The one-dimensional soft-Coulomb model of [Li–H]²⁺

Two electrons on a continuous line repel by w(r) = 1/√(r² + 0.5625), in atomic units. Fixed nuclei of charges 3 and 1 at x = −2 and 2 attract each with v(x) = −3/√((x + 2)² + 0.5625) − 1/√((x − 2)² + 0.5625). E is the lowest singlet, and E′ the lowest triplet. Nuclear repulsion is not included.

Bounds, including those on v, orbital energies and Onsager's cost, are rounded outwards (lower ones down, upper ones up). Gaps and the percentage recovered come from the printed numbers.

Cutting the line at ±9 with Neumann conditions can only lower E, and v ≥ −0.517 outside. With one or two electrons out there, their repulsion dropped and the rest bounded as below, the energy is at least −3.264 − 0.517 = −3.781 or −2 × 0.517 = −1.034. So a lower bound for |x| < 9 holds on the whole line, up to −3.781.

At the nuclei, v(−2) = −4 − 1/√16.5625 = −4.246 and v(2) = −3/√16.5625 − 4/3 = −2.070. Inside the cuts, orbitals 1 to 6 have energies of at least −3.264, −1.930, −1.613, −1.197, −0.855, −0.654. Dropping w gives E ≥ −2 × 3.264 = −6.528.

Onsager: w is positive definite, so the two electrons with countercharges 1.5 and 0.1 at −2 and 2 have energy ≥ 0, self-terms included. In place of their repulsion, v becomes −1.5/√((x + 2)² + 0.5625) − 0.9/√((x − 2)² + 0.5625), at a cost of ½(2 + 1.5² + 0.1²)w(0) + 0.15w(4) ≤ 2.877. The new levels inside the cuts give E ≥ −2 × 1.601 − 2.877 = −6.079, recovering 45% of w's effect (about 0.998).

A preliminary trial state gives E ≤ −5.52. Bazley's inequality w ≥ P[P(w + c)⁻¹P]⁻¹P − c holds for any projection P and shift c > 0. If P keeps the orbital products with energy under the cutoff −5.52 + c, all others stay at or above −5.52, and a finite matrix gives the bound. For the orbitals (1,1) alone, ⟨w⟩ ≈ 1.023 would become 1/0.6790 − 0.5 ≈ 0.973 at c = 0.5. The cutoff −5.02 keeps (1,1) and (1,2), where 1/(w + 0.5) ≈ [[0.679, −0.016], [−0.016, 0.819]]. From unrounded entries and orbital energies, H becomes [[−5.5533, 0.0296], [0.0296, −4.4713]], which gives −5.555. The best trial state's main configurations in the first eight orbitals have these uncertified weights.
orbitals | energy | in that matrix's lowest state | in the best trial state
(1,1) | −2 × 3.264 = −6.528 | 0.9993 | 0.9870
(1,4) | −3.264 − 1.197 = −4.461 | left out | 0.0051
(2,2) | −2 × 1.930 = −3.860 | left out | 0.0023
(1,3) | −3.264 − 1.613 = −4.877 | left out | 0.0022
(1,2) | −3.264 − 1.930 = −5.194 | 0.0007 | 0.0009
(2,3) | −1.930 − 1.613 = −3.543 | left out | 0.0006
(1,6) | −3.264 − 0.654 = −3.918 | left out | 0.0005
all others | – | under 0.0005 | 0.0014

Rayleigh–Ritz with walls at ±9 gives upper bounds, and gaps are relative to w's effect, 0.998.
c | cutoff | Neumann states | lower | upper | gap | time
0.5 | −5.02 | 2 | −5.555 | −5.504 | 5.1% | 20 ms
1.5 | −4.02 | 5 | −5.536 | −5.515 | 2.1% | 20 ms
3 | −2.52 | 19 | −5.5308 | −5.5268 | 0.40% | 20 ms
5 | −0.52 | 68 | −5.5299 | −5.5287 | 0.12% | 30 ms
10 | 4.48 | 206 | −5.52954 | −5.52941 | 0.013% | 50 ms
30 | 24.48 | 739 | −5.5295076 | −5.5295048 | 0.00028% | 0.50 s
At the fixed cutoff 4.48, c = 0.5 gives −5.530472, c = 5 gives −5.529642, c = 10 gives −5.529537 and c = 11 gives only the omitted states' 4.48 − 11 = −6.52. Altogether −5.5295076 ≤ E ≤ −5.5295048.

The same method encloses the other state.
state | bound without w (inside the cuts) | main orbitals and weight | lower | upper | minus E
lowest triplet | −5.194 | (1,2), 65% | −4.687136 | −4.687116 | [0.8423688, 0.8423916]

Moving the two nuclei gives:
distance | nuclear repulsion | that plus E | E′ − E
3 | 3w(3) = 0.9701 | [−4.74140, −4.74138] | [0.76260, 0.76263]
3.5 | 3w(3.5) = 0.8381 | [−4.76809, −4.76808] | [0.79930, 0.79933]
4 | 3w(4) = 0.73715414 | [−4.7923535, −4.7923506] | [0.8423688, 0.8423916]
4.5 | 3w(4.5) = 0.6576 | [−4.81352, −4.81350] | [0.88346, 0.88349]
5.5 | 3w(5.5) = 0.5405 | [−4.84721, −4.84719] | [0.94838, 0.94841]
The total falls at each step outwards.